Moment bounds for a linear bridge between formally t₂g² and t₂g⁵ ions

The cluster has eight orbitals and 11 electrons, with model parameters in eV:
- ion A: orbitals xz, yz and xy at ε = −4; U = 6, J = 1
- ligand L: orbitals x and y at ε = 0; no interaction
- ion B: orbitals xz, yz and xy at ε = −18.5; U = 6, J = 1
Each atom has Σ εᵢnᵢ + U Σ nᵢ↑nᵢ↓, plus Kanamori's (U − 5J/2)nᵢnⱼ − 2J Sᵢ·Sⱼ + J(c†ᵢ↑c†ᵢ↓cⱼ↓cⱼ↑ + h.c.) for each pair of its orbitals. The hopping −t Σσ (c†ᵢσ cⱼσ + h.c.) has t = 0.4 for A(xz)–L(x), A(yz)–L(y), B(xz)–L(x) and B(yz)–L(y).

E(S) is this finite model's lowest energy with total spin S, measured from −57.5 eV, the rounded minimum without hopping. Do high-degree operators on single atoms or bilinears between atoms give the better lower bound?

Bounds are rounded outwards (lower ones down, upper ones up). Gaps and percentages come from the printed numbers, and those marked ≤ are rounded up.

Writing n(s) for n electrons with spin s, the interacting atoms have these lowest energies at and near their fillings:
- A: 1(1/2) at −4; 2(0) at −3; 2(1) at −5; 3(1/2) at 0; 3(3/2) at −3
- B: 4(0) at −49; 4(1) at −51; 5(1/2) at −52.5; 6(0) at −51

Without hopping, a lowest state has 2(1) on A, 4(0) on L and 5(1/2) on B, at −5 − 52.5. With it, numerical eigenvectors give E(1/2) ≤ −0.2778, E(3/2) ≤ −0.2518 and E(5/2) ≤ 1.6379. For certified lower bounds we minimize ⟨H⟩ over symmetric moments that make ⟨X†Y⟩ positive semidefinite for X and Y in one list for the whole cluster, in a state annihilated by Σnᵢ − 11, by the total Sᶻ − S and S⁺, and by operators that lead to an impossible sector. The list always has 1, c, c† and the bilinears within each atom.

One route adds the bilinears between atoms, which gives the D, Q and G conditions. The other makes each interacting atom's density matrix positive, and adds the spin-½ parts of its cubic operators c†cc and quintic ones c†c†ccc, with adjoints, in which just one orbital, a hopping one, appears an odd number of times. For example, with A's orbitals numbered in order, the commutator of c₁↑ with that atom's energy is −4c₁↑ + 6n₁↓c₁↑ + 3n₂↑c₁↑ + 4n₂↓c₁↑ − S⁻₂c₁↓ + c†₁↓c₂↓c₂↑ + 3n₃↑c₁↑ + 4n₃↓c₁↑ − S⁻₃c₁↓ + c†₁↓c₃↓c₃↑. Spin dressing adds Sᶻc↑ + S⁻c↓, with an ion's spin and another atom's hopping electron.

constraints | moments for each S | seconds | E(1/2) ≥ | E(3/2) ≥ | gap/|E(1/2)|
atomic density matrices | 232, 232 | 0.5 | −0.636 | −0.3273 | 129%
those + cubic | 386, 386 | 1.1 | −0.3749 | −0.2608 | 35%
those + cubic + quintic | 1792, 1792 | 26 | −0.3250 | −0.2603 | 17%
DQG | 366, 366 | 0.9 | −0.2860 | −0.2519 | 3.0%
DQG + atomic density matrices | 442, 442 | 2.2 | −0.2860 | −0.2519 | 3.0%
both routes | 1946, 1946 | 29 | −0.2835 | −0.2519 | 2.1%
both + spin dressing | 2312, 2312 | 59 | −0.2832 | −0.2519 | 1.9%

For the doublet, which hopping takes down to −0.278 eV, the atomic route leaves 5.8 times the gap that DQG does. The trial states put the quartet 26 meV above the doublet, and the table proves at least 25.9 meV. These are some uncertified optimal moments for S = 1/2, each rounded on its own, where a hop is Σσ (c†c + h.c.).

mean of | first row | with cubic | DQG | last row | trial state, symmetrized
electrons in A(xz) | 0.568 | 0.538 | 0.537 | 0.533 | 0.530
electrons in A(xy) | 0.868 | 1.000 | 0.998 | 0.998 | 1.000
electrons in L(x) | 1.844 | 1.891 | 1.919 | 1.922 | 1.926
electrons in B(xz) | 1.654 | 1.572 | 1.545 | 1.546 | 1.544
electrons in B(xy) | 2.000 | 2.000 | 2.000 | 2.000 | 2.000
spin squared on A | 2.006 | 2.104 | 2.101 | 2.086 | 2.081
spin squared on B | 0.519 | 0.641 | 0.683 | 0.682 | 0.685
hop A(xz)–L(x) | 0.932 | 0.631 | 0.452 | 0.448 | 0.430
hop L(x)–B(xz) | 0.450 | 0.353 | 0.300 | 0.299 | 0.294
spin product of A and B | −0.743 | −0.884 | −0.921 | −0.916 | −0.921

Scaling every hopping changes the comparison as follows.

S | factor | E(S) ≤ | with cubic | gap | DQG | gap
1/2 | 0.25 | −0.01645 | −0.0202 | 23% | −0.01679 | 2.1%
1/2 | 0.5 | −0.0666 | −0.0855 | 28% | −0.0681 | 2.3%
1/2 | 2 | −1.1548 | −1.435 | 24% | −1.1957 | 3.5%
1/2 | 4 | −3.9012 | −4.219 | 8.1% | −3.9581 | 1.5%
3/2 | 0.25 | −0.016336 | −0.016399 | 0.39% | −0.016338 | ≤0.02%
3/2 | 0.5 | −0.064826 | −0.06554 | 1.1% | −0.064831 | ≤0.01%
3/2 | 2 | −0.91790 | −0.9854 | 7.4% | −0.91822 | 0.035%
3/2 | 4 | −2.9267 | −3.195 | 9.2% | −2.9281 | 0.048%